Energy bounds for the spin-½ Heisenberg chain with bonds from the substitution A → ABAB, B → A

An infinite chain has spins Sₙ of length ½ (ħ = 1). A bond of type A adds Sₙ·Sₙ₊₁ to H, and one of type B adds 0.75 Sₙ·Sₙ₊₁. The letters are those of the infinite word that A → ABAB, B → A generates. Bound the ground-state energy per site, e.

Bounds are rounded outwards (lower ones down, upper ones up). Gaps come from the printed bounds.

The word begins ABABAABABAABABABABAABABA. The letter counts transform by [[2, 1], [2, 0]], with leading eigenvalue 1 + √3, so A and B have frequencies √3/3 and (3 − √3)/3. Counting longer words in the substituted ones gives theirs likewise. Share each term equally among the windows of three spins that hold it. H is the sum of the windows' operators, so e is at least the mean of their lowest levels.

bonds | frequency | operator | lowest level
AA | (−3 + 2√3)/3 | 0.5 S₁·S₂ + 0.5 S₂·S₃ | −0.5
AB | (3 − √3)/3 | 0.5 S₁·S₂ + 0.375 S₂·S₃ | −(7 + 2√13)/32 ≈ −0.4441
BA | (3 − √3)/3 | 0.375 S₁·S₂ + 0.5 S₂·S₃ | −(7 + 2√13)/32 ≈ −0.4441

So e ≥ −0.4528.

On five spins equal shares give −0.4372. Shares may depend on the word, if they still add up along the chain. These optimized and rounded ones do better:

bonds | frequency | operator | lowest level
AABA | (−3 + 2√3)/3 | 0.2 S₁·S₂ + 0.3 S₂·S₃ + 0.2 S₃·S₄ + 0.15 S₄·S₅ | −0.4020
ABAA | (−3 + 2√3)/3 | 0.15 S₁·S₂ + 0.25 S₂·S₃ + 0.3 S₃·S₄ + 0.2 S₄·S₅ | −0.4221
ABAB | 2 − √3 | 0.15 S₁·S₂ + 0.25 S₂·S₃ + 0.35 S₃·S₄ + 0.15 S₄·S₅ | −0.4269
BAAB | (−3 + 2√3)/3 | 0.15 S₁·S₂ + 0.35 S₂·S₃ + 0.35 S₃·S₄ + 0.15 S₄·S₅ | −0.4676
BABA | 2 − √3 | 0.15 S₁·S₂ + 0.35 S₂·S₃ + 0.2 S₃·S₄ + 0.15 S₄·S₅ | −0.4123

So e ≥ −0.4247.

From above, cut the chain into blocks in symmetrized ground states, so that cut bonds average to zero. For example, open blocks have ground energies −0.750 for A, −0.563 for B, −1.448 for AAB, −1.563 for ABA and −1.286 for BAB. Optimized cuts give e ≤ −0.345 for blocks of up to 2 spins, −0.371 for 4, −0.381 for 6, −0.390 for 8, −0.392 for 10, −0.395 for 12 and −0.397 for 14. With up to six, the main blocks are ABABA (43% of the spins), AABAB (20%) and BABAA (17%). After 7 substitutions A and B become blocks of 1552 and 568 spins that tile the chain with the frequencies of A and B. On them, matrix-product states of bond dimension 16 have energies of at most −626.29 and −229.04, so the mean energy over the mean length gives e ≤ −0.4034.

In the optimized lower bounds below, each window may pass to the next any operator on their common spins, which can beat the shares printed above. A gap is the distance to −0.4034, as a fraction of |e| ≈ 0.4034.

spins | words | equal shares | gap | optimized | gap | time
3 | 3 | −0.4528 | 12% | −0.4528 | 12% | 0.09 s
4 | 4 | −0.485 | 20% | −0.451 | 12% | 0.1 s
5 | 5 | −0.4372 | 8.4% | −0.424 | 5.1% | 0.2 s
6 | 6 | −0.450 | 12% | −0.421 | 4.4% | 0.3 s
7 | 7 | −0.430 | 6.6% | −0.4126 | 2.3% | 0.7 s
8 | 9 | −0.436 | 8.1% | −0.4118 | 2.1% | 2 s

Hence −0.4118 ≤ e ≤ −0.4034. The lower bound comes from the optimized windows of eight spins in this table, by a separate certificate that is not printed.